One proton and eight neutrons in the 0h11/2 shell with a Gaussian force: bounds on the lowest I = 1/2, T = 7/2 level

One proton and eight neutrons occupy one j = 11/2 orbit, a finite basis of 24 states. In MeV,
H = −2 n₀ − 1.07 n₁ − 0.58 n₂ − 0.5 n₃ − 0.31 n₄ − 0.38 n₅ − 0.21 n₆ − 0.38 n₇ − 0.15 n₈ − 0.5 n₉ − 0.1 n₁₀ − 1.11 n₁₁,
where n_J counts the pairs of angular momentum J = 0, …, 11 (isospin 1 for even J, 0 for odd). The pair energies come, scaled and rounded, from an attraction ∝ exp(−r²/μ²) that acts only in even partial waves, with μ = 0.5 in units of the oscillator length. Bound E, the lowest of the six levels with total spin I = 1/2 and isospin T = 7/2.

Bounds are rounded outwards (lower ones down, upper ones up), and the certificate's collected terms down. Gaps and percentages come from the printed numbers.

⟨H⟩ depends only on the mean n_J ≥ 0, so minimizing it under any conditions that every state obeys bounds E from below. There are 9·8/2 = 36 pairs, so E ≥ 36·(−2) = −72. Written as a sum over pairs, T² fixes Y = n₀ + n₂ + n₄ + n₆ + n₈ + n₁₀ at T(T + 1)/2 + 3·9·7/8 = 63/2. Likewise I² fixes X = 2 n₁ + 6 n₂ + 12 n₃ + 20 n₄ + 30 n₅ + 42 n₆ + 56 n₇ + 72 n₈ + 90 n₉ + 110 n₁₀ + 132 n₁₁ at I(I + 1) + 9·7·j(j + 1) = 3/4 + 9009/4 = 2253. These sum rules give −39.34, at n₀ = 903/55, n₁₀ ≈ 15.08 and n₁₁ = 9/2.

The square of the rank-k multipole operator (k = 2, …, 11) can't be negative. Recoupled into pairs, it is G_k = 9 + 2 Σ R_k(J) n_J ≥ 0, with R_k(J) = −12(−1)^J{11/2 11/2 J; 11/2 11/2 k} (a 6j symbol). The isovector one (k ≥ 1) is G′_k = 27 + 2 (Σ_(J even) − 3 Σ_(J odd)) R_k(J) n_J ≥ 0. The SO(5) quasi-spin Casimir gives n₀ = [(9 − v)(21 − v)/4 + t(t + 1) − 63/4]/12 at seniority v and reduced isospin t. State counting allows (v, t) = (3, 1/2), (5, 5/2) and (5, 3/2), with n₀ = 1, 3/4 and 1/3, so 1/3 ≤ n₀ ≤ 1.

Of these 23 inequalities the minimum violates twelve. Each step imposes the violated one that raises the bound most. Only the closest runners-up are named, and bounds come from the unrounded minima.
1. Imposing n₀ ≤ 1 gives E ≥ −17.88, at n₀ = 1, n₂ = 212/13, n₁₀ = 369/26 and n₁₁ = 9/2. In its place, G₁₁ (which was −24) would give −24.14, G₃ (which was −33) would give −24.92 and G₅ (which was −33) would give −25.57.
2. G₁₁ = 9 − (1352078 n₀ − 1144066 n₁ + 817190 n₂ − 490314 n₃ + 245157 n₄ − 100947 n₅ + 33649 n₆ − 8855 n₇ + 1771 n₈ − 253 n₉ + 23 n₁₀ − n₁₁)/676039 is −12.7 there. Imposing G₁₁ ≥ 0 gives E ≥ −15.34, at n₀ = 1, n₁ ≈ 3.97, n₂ ≈ 11.35, n₁₀ ≈ 19.15 and n₁₁ ≈ 0.531. In its place, G₃ (which was −19) would give −15.81, G′₃ (which was −14) would give −16.64 and G₈ (which was −6.1) would give −17.13.
3. G₃ = 9 − (6006 n₀ + 4998 n₁ + 3198 n₂ + 1006 n₃ − 1058 n₄ − 2450 n₅ − 2730 n₆ − 1722 n₇ + 294 n₈ + 2358 n₉ + 2574 n₁₀ − 2178 n₁₁)/3003 is −27.7 there. Imposing G₃ ≥ 0 gives E ≥ −14.69, at n₀ = 1, n₁ ≈ 1.29, n₂ ≈ 7.12, n₆ ≈ 11.58, n₁₀ ≈ 11.80 and n₁₁ ≈ 3.21. In its place, G₅ (which was −10) would give −14.97.
4. G₅ = 9 − (14586 n₀ + 8466 n₁ − 102 n₂ − 5950 n₃ − 5695 n₄ − 307 n₅ + 4953 n₆ + 4269 n₇ − 2445 n₈ − 5625 n₉ + 4851 n₁₀ − 1089 n₁₁)/7293 is −9.63 there. Imposing G₅ ≥ 0 gives E ≥ −14.58, at n₀ = 1, n₁ ≈ 1.03, n₂ ≈ 6.91, n₆ ≈ 7.17, n₈ ≈ 9.36, n₁₀ ≈ 7.05 and n₁₁ ≈ 3.47. In its place, G₈ (which was −3.0) would give −14.64.
5. G₈ = 9 + (92378 n₀ − 646 n₁ − 47158 n₂ + 4522 n₃ + 36499 n₄ − 15485 n₅ − 25365 n₆ + 36411 n₇ − 22287 n₈ + 7681 n₉ − 1463 n₁₀ + 121 n₁₁)/46189 is −4.74 there. Imposing G₈ ≥ 0 gives E ≥ −14.55, at n₀ = 1, n₁ ≈ 1.03, n₂ ≈ 6.14, n₄ ≈ 2.68, n₆ ≈ 6.68, n₈ ≈ 6.00, n₁₀ ≈ 8.99 and n₁₁ ≈ 3.47.
Now all 23 hold. For a certificate, subtract the conditions with rounded multipliers, collect terms, and give all 36 pairs the lowest coefficient:
H ≥ H − 1.2061 (1 − n₀) − 0.22119 G₁₁ − 0.023544 G₃ − 0.012218 G₅ − 0.0065685 G₈ − 1.1018 (Y − 63/2) − 0.0020149 (X − 2253)
≥ 35.6684 − 1.3950 n₀ − 1.3949 n₁ − 1.3950 n₂ − 0.6874 n₃ − 1.3950 n₄ − 0.4910 n₅ − 1.3950 n₆ − 0.5073 n₇ − 1.3950 n₈ − 0.6735 n₉ − 1.3950 n₁₀ − 1.3949 n₁₁
≥ 35.6684 − 36·1.3950 ≥ −14.56. The unrounded certificate, which isn't printed, proves the stronger −14.55.
Leaving out one group at a time, the linear program falls to −16.42 without the odd-rank G_k, to −16.35 without seniority and to −14.58 without the even-rank G_k, and can spare the G′_k.

Trial states in this sector bound E from above. One of greatest G₂, with n_J ≈ 0.63, 0.25, 3.15, 0.44, 4.99, 1.31, 6.16, 0.49, 6.99, 0.46, 9.57, 1.56, gives E ≤ −11.06. The best I = 1/2, T = 7/2 vector in 334 determinants (0.2 s), with n_J ≈ 0.92, 0.41, 2.44, 0.24, 4.66, 1.02, 6.96, 1.02, 7.43, 0.30, 9.10, 1.51, gives E ≤ −11.34. The best vector's excess of 3.22 MeV over −14.56 comes from the certificate's terms (multiplier times value in the unrounded state), led by 0.904·1.02 for n₅ (29%), 0.8877·1.02 for n₇ (28%), 0.22119·3.19 for G₁₁ (22%), 0.7215·0.301 for n₉ (7%) and 0.7076·0.236 for n₃ (5%).

For O of the form a†a†a† (T1) or a†a†a (T2), the three-body terms of O†O + OO† ≥ 0 cancel, which leaves 61 matrix conditions on the n_J, of size ≤ 12. Step 5 violates 14, above all T2 at rank 13/2 and isospin 1/2. That one implies −18 n₀ + 68 n₁ − 31 n₂ + 119 n₃ − 3 n₄ + 58 n₅ − 6 n₆ + 38 n₇ + 6 n₈ + 9 n₉ + 19 n₁₀ − 46 n₁₁ ≥ 0, where step 5 has −139, and this cut alone gives −14.07. With all 61, a minimum (uncertified) has n_J ≈ 1.00, 0.87, 4.44, 0.53, 4.58, 0.33, 5.70, 0.00, 5.84, 0.02, 9.94, 2.74.
conditions | E ≥ | gap | time
sum rules | −39.34 | 2393% | <1 ms
linear program | −14.55 | 274% | 4 ms
+ T1 | −14.55 | 274% | 50 ms
+ T2 | −13.45 | 180% | 0.1 s
Gaps to the upper bound are shares of the 1.17 MeV of binding below −10.17, the mean energy of all T = 7/2 states. So −13.45 ≤ E ≤ −11.34 MeV, with the lower bound from the T2 row, whose own certificate isn't printed.

Adding ⟨H⟩ ≤ −11.34 and extremizing each n_J encloses its mean in the true lowest state.
J | linear program | + T1, T2
0 | 0.33 to 1.00 | 0.33 to 1.00
1 | 0.00 to 3.19 | 0.00 to 1.97
2 | 0.00 to 6.90 | 1.25 to 5.47
3 | 0.00 to 3.35 | 0.00 to 2.48
4 | 0.45 to 10.54 | 2.42 to 8.21
5 | 0.00 to 3.53 | 0.00 to 2.43
6 | 0.15 to 13.00 | 3.78 to 9.65
7 | 0.00 to 3.62 | 0.00 to 2.86
8 | 1.19 to 15.79 | 4.63 to 13.52
9 | 0.00 to 4.41 | 0.00 to 3.17
10 | 2.59 to 12.55 | 5.24 to 11.23
11 | 0.09 to 3.65 | 0.34 to 2.83